The total spin of the ground state of a Heisenberg magnet on an open ladder of three rungs

Site i has spin sᵢ and spin vector Sᵢ (ħ = 1). How large can the total spin of a ground state be, and how much does a larger spin cost?
  (a) H = 3S₁·S₂ + S₁·S₃ + S₂·S₄ + 2S₃·S₄ + S₃·S₅ + S₄·S₆ + 3S₅·S₆, with all spins 1
  (b) H = 2S₁·S₂ + 3S₁·S₃ + 2S₂·S₄ + 2S₃·S₄ + 3S₃·S₅ + 2S₄·S₆ + 2S₅·S₆, with spin 3/2 on sites 1, 2, 5 and 6; 1/2 on sites 3 and 4

Bounds are rounded outwards (lower ones down, upper ones up). Percentages come from the rounded numbers as printed.

(a) First take the state with
  S₃ + S₆ (spin 2) and S₄ + S₅ (spin 2) coupled to spin 0, with scalar product −6
  the singlet S₁·S₂ = −2
In a group of sites at its largest spin p, Sᵢ acts as sᵢ/p times the group's spin, and an inner bond gives sᵢsⱼ. A bond between separate factors of the state gives ⟨Sᵢᶻ⟩⟨Sⱼᶻ⟩. This gives ⟨H⟩ = 3·(−2) + 2·(−3/2) − 3/2 − 3/2 + 3·(−3/2) = −33/2 = −16.5.

Two groups of sites whose spins add up to p and q have, at total spin S, a scalar product of at least [S(S+1) − p(p+1) − q(q+1)]/2. When a block's field μ equals one of its allowed values of S, S(S+1)/2 − μS is least there. A multiplet of spin 2 or more has a member with Σᵢ Sᵢᶻ ≥ 2. On it, write H as the sum of the left sides in
  2[S₁·S₂ − (S₁ + S₂)ᶻ] ≥ 2[(2 − 2·2)/2 − 1] = −4
  2[S₅·S₆ − (S₅ + S₆)ᶻ] ≥ −4
  (S₁ + S₄)·(S₂ + S₃) − 2(S₁ + S₂ + S₃ + S₄)ᶻ ≥ (6 − 2·6)/2 − 4 = −7
  (S₃ + S₆)·(S₄ + S₅) − 2(S₃ + S₄ + S₅ + S₆)ᶻ ≥ −7
  4Σᵢ Sᵢᶻ ≥ 8
The shared terms add up: 2 + 1 = 3 for S₁·S₂, S₅·S₆; −2 − 1·2 + 4 = 0 for S₁ᶻ, S₂ᶻ, S₅ᶻ, S₆ᶻ; 1 + 1 = 2 for S₃·S₄; −1·2 − 1·2 + 4 = 0 for S₄ᶻ, S₃ᶻ. So its energy is at least −14.

Every ground state therefore has spin at most 1, and reaching spin 2 costs at least −14 + 33/2 = 5/2 = 2.5. Numerically (uncertified) the two energies are −18.090 and −13.282, so that is 52% of the true cost.

(b) First take the state with
  S₁ + S₄ + S₅ (spin 7/2) and S₂ + S₃ + S₆ (spin 7/2) coupled to spin 0, with scalar product −63/4
This gives ⟨H⟩ = 2·(−81/28) + 3·(−27/28) + 2·(−27/28) + 2·(−9/28) + 3·(−27/28) + 2·(−27/28) + 2·(−81/28) = −153/7 ≤ −21.8571.

If the spins of two groups of sites add up to p ≥ q, the scalar product of their spin vectors is at least −q(p + 1). A multiplet of spin 2 or more has a member with Σᵢ Sᵢᶻ ≥ 2. On it, write H as the sum of the left sides in
  S₁·S₂ − (S₁ + S₂)ᶻ ≥ (2 − 2·(15/4))/2 − 1 = −15/4
  S₅·S₆ − (S₅ + S₆)ᶻ ≥ −15/4
  2S₃·(S₁ + S₅) ≥ −2·(1/2)·4 = −4
  S₄·(S₂ + S₆) ≥ −(1/2)·4 = −2
  (S₁ + S₄)·(S₂ + S₃) − (S₁ + S₂ + S₃ + S₄)ᶻ ≥ (2 − 2·6)/2 − 1 = −6
  (S₃ + S₆)·(S₄ + S₅) − (S₃ + S₄ + S₅ + S₆)ᶻ ≥ −6
  2Σᵢ Sᵢᶻ ≥ 4
Here 1 + 1 = 2 for S₁·S₂, S₅·S₆, S₂·S₄, S₄·S₆, S₃·S₄; −1 − 1 + 2 = 0 for S₁ᶻ, S₂ᶻ, S₅ᶻ, S₆ᶻ, S₄ᶻ, S₃ᶻ; 2 + 1 = 3 for S₁·S₃, S₃·S₅. So its energy is at least −43/2 = −21.5.

Every ground state therefore has spin at most 1, and reaching spin 2 costs at least −43/2 + 153/7 = 5/14 ≥ 0.3571. Numerically the two energies are −23.454 and −19.344, so that is 8.7% of the true cost.